Casimir bounds for a Heisenberg magnet on a strip of five triangles

Site i has spin sᵢ and spin vector Sᵢ (ħ = 1). Enclose the lowest eigenvalue E₀ of
  (a) H = 3S₁·S₂ + S₁·S₃ + 3S₂·S₃ + S₂·S₄ + S₃·S₄ + 2S₃·S₅ + S₄·S₅ + S₄·S₆ + 3S₅·S₆ + S₅·S₇ + 3S₆·S₇, with all spins 1/2
  (b) H = S₁·S₂ + S₁·S₃ + S₂·S₃ + S₂·S₄ + S₃·S₄ + S₃·S₅ + S₄·S₅ + S₄·S₆ + S₅·S₆ + S₅·S₇ + S₆·S₇, with spin 1 on sites 1, 2, 4, 6 and 7; 1/2 on sites 3 and 5

Bounds are rounded outwards (lower ones down, upper ones up). Percentages come from the rounded numbers as printed.

(a) Giving each term its own lowest eigenvalue, E₀ ≥ −15. Larger blocks can do better, and the addition of angular momenta solves some of them.

If the spins of two groups of sites add up to p ≥ q, the scalar product of their spin vectors is at least −q(p + 1). Allowing stars (a site with some of its neighbours), write H as the sum of the left sides in
  S₁·S₂ ≥ −(1/2)·(3/2) = −3/4
  S₆·S₇ ≥ −3/4
  S₂·(S₁ + S₃) ≥ −(1/2)·2 = −1
  S₂·(S₁ + S₃ + S₄) ≥ −(1/2)·(5/2) = −5/4
  S₃·(S₁ + S₂ + S₄ + S₅) ≥ −(1/2)·3 = −3/2
  S₅·(S₃ + S₄ + S₆ + S₇) ≥ −3/2
  S₆·(S₅ + S₇) ≥ −1
  S₆·(S₄ + S₅ + S₇) ≥ −5/4
The shared terms add up: 1 + 1 + 1 = 3 for S₁·S₂, S₆·S₇, S₂·S₃, S₅·S₆; 1 + 1 = 2 for S₃·S₅. So E₀ ≥ −9.

Over all pairs of a group with total spin S, Σ Sᵢ·Sⱼ = [S(S+1) − Σ sᵢ(sᵢ+1)]/2. Allowing fully connected groups, write H as the sum of the left sides in
  S₆·S₇ ≥ −3/4
  S₂·(S₁ + S₃) ≥ −1
  S₂·(S₁ + S₃ + S₄) ≥ −5/4
  S₅·(S₃ + S₆) ≥ −1
  S₆·(S₄ + S₅ + S₇) ≥ −5/4
  S₁·S₂ + S₁·S₃ + S₂·S₃ ≥ (3/4 − 3·(3/4))/2 = −3/4
  S₃·S₄ + S₃·S₅ + S₄·S₅ ≥ −3/4
  S₅·S₆ + S₅·S₇ + S₆·S₇ ≥ −3/4
Here 1 + 1 + 1 = 3 for S₆·S₇, S₁·S₂, S₂·S₃, S₅·S₆; 1 + 1 = 2 for S₃·S₅. So E₀ ≥ −15/2 = −7.5. Allowing bipartite blocks (two groups with every bond between them) gains nothing.

For an upper bound, take 4a + 2b − c, where a = (1,2)(3,5)(6,7), b = (1,7)(2,3)(5,6), c = (1,3)(2,6)(5,7) are products of singlets (↑↓ − ↓↑)/√2, with the free spin up. Between two of them, Sᵢ·Sⱼ is −3/4 or 3/4 times the overlap if their bonds link i to j in an odd or even number of steps, and otherwise 0. So
  ⟨a|H|a⟩ = (3/4)(−3 − 2 − 3) = −6
  ⟨a|b⟩ = 1/4, ⟨a|H|b⟩ = (3/16)(−3 + 1 − 3 − 2 − 3 + 1 − 3) = −9/4
  ⟨a|c⟩ = 1/4, ⟨a|H|c⟩ = (3/16)(−3 − 1 + 3 − 2 + 3 − 1 − 3) = −3/4
  ⟨b|H|b⟩ = (3/4)(−3 − 3) = −9/2
  ⟨b|c⟩ = 1/4, ⟨b|H|c⟩ = (3/16)(3 − 1 − 3 − 2 − 3 − 1 + 3) = −3/4
  ⟨c|H|c⟩ = (3/4)(−1 − 1) = −3/2
and ⟨H⟩ = [16·(−6) + 16·(−9/4) − 8·(−3/4) + 4·(−9/2) − 4·(−3/4) − 3/2]/[16 + 16·(1/4) − 8·(1/4) + 4 − 4·(1/4) + 1] = −285/44 ≤ −6.4772.

Hence −7.5 ≤ E₀ ≤ −6.4772, a gap of 16% of the trial energy's depth below the spectrum's mean (at 0). Numerically (uncertified) E₀ ≈ −6.6225, so the lower bound has 86% of the slack.

(b) Term by term, E₀ ≥ −59/4.

Allowing stars, write H as the sum of the left sides in
  (1/2)S₁·(S₂ + S₃) ≥ −(1/2)·1·(5/2) = −5/4
  (1/2)S₂·(S₁ + S₃ + S₄) ≥ −(1/2)·1·(7/2) = −7/4
  (1/2)S₃·(S₁ + S₂ + S₄ + S₅) ≥ −(1/2)·(1/2)·(9/2) = −9/8
  (1/2)S₄·(S₂ + S₃ + S₅ + S₆) ≥ −(1/2)·1·4 = −2
  (1/2)S₅·(S₃ + S₄ + S₆ + S₇) ≥ −9/8
  (1/2)S₆·(S₄ + S₅ + S₇) ≥ −7/4
  (1/2)S₇·(S₅ + S₆) ≥ −5/4
Here 1/2 + 1/2 = 1 for S₁·S₂, S₁·S₃, S₂·S₃, S₂·S₄, S₃·S₄, S₃·S₅, S₄·S₅, S₄·S₆, S₅·S₆, S₅·S₇, S₆·S₇. So E₀ ≥ −41/4 = −10.25.

Allowing fully connected groups, write H as the sum of the left sides in
  S₃·S₅ ≥ −3/4
  S₄·(S₂ + S₃ + S₅ + S₆) ≥ −1·4 = −4
  S₁·S₂ + S₁·S₃ + S₂·S₃ ≥ (3/4 − 2·2 − 3/4)/2 = −2
  S₅·S₆ + S₅·S₇ + S₆·S₇ ≥ (3/4 − 3/4 − 2·2)/2 = −2
So E₀ ≥ −35/4 = −8.75. Allowing bipartite blocks gains nothing.

For an upper bound, take the state with
  S₁ + S₄ + S₇ (spin 3) and S₂ + S₃ + S₅ + S₆ (spin 3) coupled to spin 0, with scalar product −12
In a group of sites at its largest spin p, Sᵢ acts as sᵢ/p times the group's spin, and an inner bond gives sᵢsⱼ. This gives ⟨H⟩ = −4/3 − 2/3 + 1/2 − 4/3 − 2/3 + 1/4 − 2/3 − 4/3 + 1/2 − 2/3 − 4/3 = −27/4 = −6.75.

Hence −8.75 ≤ E₀ ≤ −6.75, a gap of 30% of the trial energy's depth below the spectrum's mean (at 0). Numerically E₀ ≈ −7.5019, so the lower bound has 62% of the slack.